The lowest energy per electron in the attractive Hubbard model on the CdSO₄ net

Spin-½ electrons move on an infinite three-dimensional lattice with sites A and B in each cell. Each cell's bonds, with the far end's cell offset in brackets, are of two types:
  α: A–B, B–A(0,0,1)
  β: A–A(1,0,0), B–B(0,1,0)
Each site has four bonds.

  H = −Σ_bonds t T_ij + Σ_sites U d_i,

with T_ij = Σ_σ (c†_iσ c_jσ + h.c.), n_i = n_i↑ + n_i↓ and d_i = n_i↑ n_i↓. Here t = 1 and U = −3. What is the least x = x_c for which H + xN ≥ 0 at every electron number N? Then −x_c is the infimum of the energy per electron.

Bounds are rounded outwards (lower ones down, upper ones up), and Lanczos's values of Δ up; a tiny safety margin can shift even round values. Percentages come from the printed bounds.

A lower bound on x_c. A pair of energy Δ shows that x_c ≥ −Δ/2. At wave vector k the one-electron levels solve ε² + (2 cos k₁ + 2 cos k₂)ε − 2 − 2 cos k₃ + 2 cos(k₁ + k₂) + 2 cos(k₁ − k₂) = 0. Apply c†_A↑ c†_A↓ + c†_B↑ c†_B↓, summed over the cells R with phase exp(ik·R) at k = (0, 0, 0), to the empty lattice. Lanczos's recursion from this state has the diagonal elements −3, 0, 0, 0, 0 and squared couplings 16, 12, 16, 52/3. Two vectors give Δ = −1.5 − √(2.25 + 16) ≤ −5.7720, and further ones −6.4683, −6.8375 and −7.1205.
A larger basis has every configuration, up to translation, that H reaches in a few steps from a pair within one site. With 94 of them, the lowest Δ is about −6.842 at k = (0, 0, 0), −6.631 at (0, 0, π/2), −6.098 at (0, 0, π), −6.451 at (0, π, 0), −6.055 at (0, π, π), −5.294 at (π, π, 0) and −4.509 at (π, π, π). At k = (0, 0, 0) the proved bounds are:
steps | configurations | x_c is at least
1 | 10 | 2.8860
2 | 34 | 3.2341
3 | 94 | 3.4212
4 | 210 | 3.5741
6 | 674 | 3.7574
One electron at k = (0, 0, 0) has energy at most −4.0000, so x_c ≥ 4, which is better.

An upper bound. Spread the terms of one cell of H + xN over equivalent places in a cluster operator h, or in several (I, II, …). The whole is then a positive sum of symmetric copies of these, so if the empty state is lowest in each, it is an exact ground state. The table has the least x for which this was proved, with each type of term's total shared equally and with the shares optimized. In equal sharing, each of several clusters counts once for every symmetric copy that it has per cell. All sites are equivalent. Sites are named by position, so B100 is site B of cell (1,0,0).
row | sites | bonds | equal weights | optimized | excess over 4 | seconds
(a) | A000 B000; A000 A100 | 1α; 1β | 4.820 | 4.820 | 21% | <0.1
(b) | A000 B000 B010 | 1α 1β | 4.896 | 4.590 | 15% | <0.1
(c) | A000 B000 A010 B010 | 2α 1β | 5.476 | 4.476 | 12% | <0.1
(d) | A000 B000 A001 B010 | 2α 1β | 5.544 | 4.469 | 12% | 0.1
(e) | A001 B100 A101 B101 A201 | 2α 2β | 5.549 | 4.387 | 9.7% | 0.1
(f) | A000 B000 A001 A100 B100 A101 | 4α 2β | 4.520 | 4.380 | 9.5% | 0.2
(g) | A000 B000 A010 B010 A011 B020 | 3α 2β | 5.775 | 4.337 | 8.4% | 0.4
(h) | A000 B000 A001 B010 A100 B100 A101 | 4α 3β | 4.527 | 4.320 | 8.0% | 1
(i) | A000 B000 A001 A010 B010 A011 B020 | 4α 2β | 6.303 | 4.301 | 7.5% | 1
(j) | A000 B000 A010 B010 A100 B100 A110 B110 | 4α 4β | 4.320 | 4.320 | 8.0% | 3
(k) | A011 B100 A110 B110 A111 B111 B120 A211 | 3α 4β | 5.884 | 4.270 | 6.8% | 4

Row (a), with sites numbered from 1 as listed, has bonds α 12 in I and β 12 in II. At x = 4.82, take
  h on I = −2 T_12 − 3(d_1 + d_2)/2 + 4.82(n_1 + n_2)/2.
  h on II = −2 T_12 − 3(d_1 + d_2)/2 + 4.82(n_1 + n_2)/2.
With 1, 2, … electrons the lowest levels are all positive: about 0.41, 0.0003, 3.73, 6.64 on I; 0.41, 0.0003, 3.73, 6.64 on II. So x_c ≤ 4.82.

Row (b) has bonds α 12, β 23. At x = 4.59, take
  h = −2 T_12 − 2 T_23 − 0.91 d_1 − 4.179 d_2 − 0.911 d_3 + 2 n_1 + 5.179 n_2 + 2.001 n_3.
The levels are all positive: about 0.35, 0.0007, 1.72, 2.95, 8.49, 12.36. So x_c ≤ 4.59.

Row (e) has bonds α 23 34, β 13 35. At x = 4.39, take
  h = −2(T_23 + T_34)/2 − 2(T_13 + T_35)/2 − 1.114(d_1 + d_5)/2 − 1.114(d_2 + d_4)/2 − 3.772 d_3 + 2.003(n_1 + n_5)/2 + 2.003(n_2 + n_4)/2 + 4.774 n_3.
The levels are all positive: about 0.14, 0.003, 0.87, 1.36, 2.24, 2.73, 3.63, 4.10, 8.82, 11.56. So x_c ≤ 4.39. The table's 4.387 has a separate certificate, not shown, with less rounded coefficients.

Row (g) has bonds α 12 34 45, β 24 46. At x = 4.34, take
  h = −0.159 T_12 − 1.841(T_34 + T_45)/2 − 1.1 T_24 − 0.9 T_46 + 0.156 d_1 − 0.9 d_2 − 1.162(d_3 + d_5)/2 − 3.525 d_4 − 0.569 d_6 + 0.038 n_1 + 1.349 n_2 + 1.887(n_3 + n_5)/2 + 4.485 n_4 + 0.921 n_6.
The levels are all positive: about 0.0007, 0.002, 0.06, 0.24, 1.02, 1.46, 2.26, 2.70, 3.74, 4.27, 8.74, 11.36. So x_c ≤ 4.34. The table's 4.337 has a separate certificate.

Row (k) is best, and equal weights reach only 4.32. Result: 4 ≤ x_c ≤ 4.27. So no larger complex can lie more than 0.27 per electron below the best of the trial states. The upper bound comes from row (k), by a separate certificate that is not shown.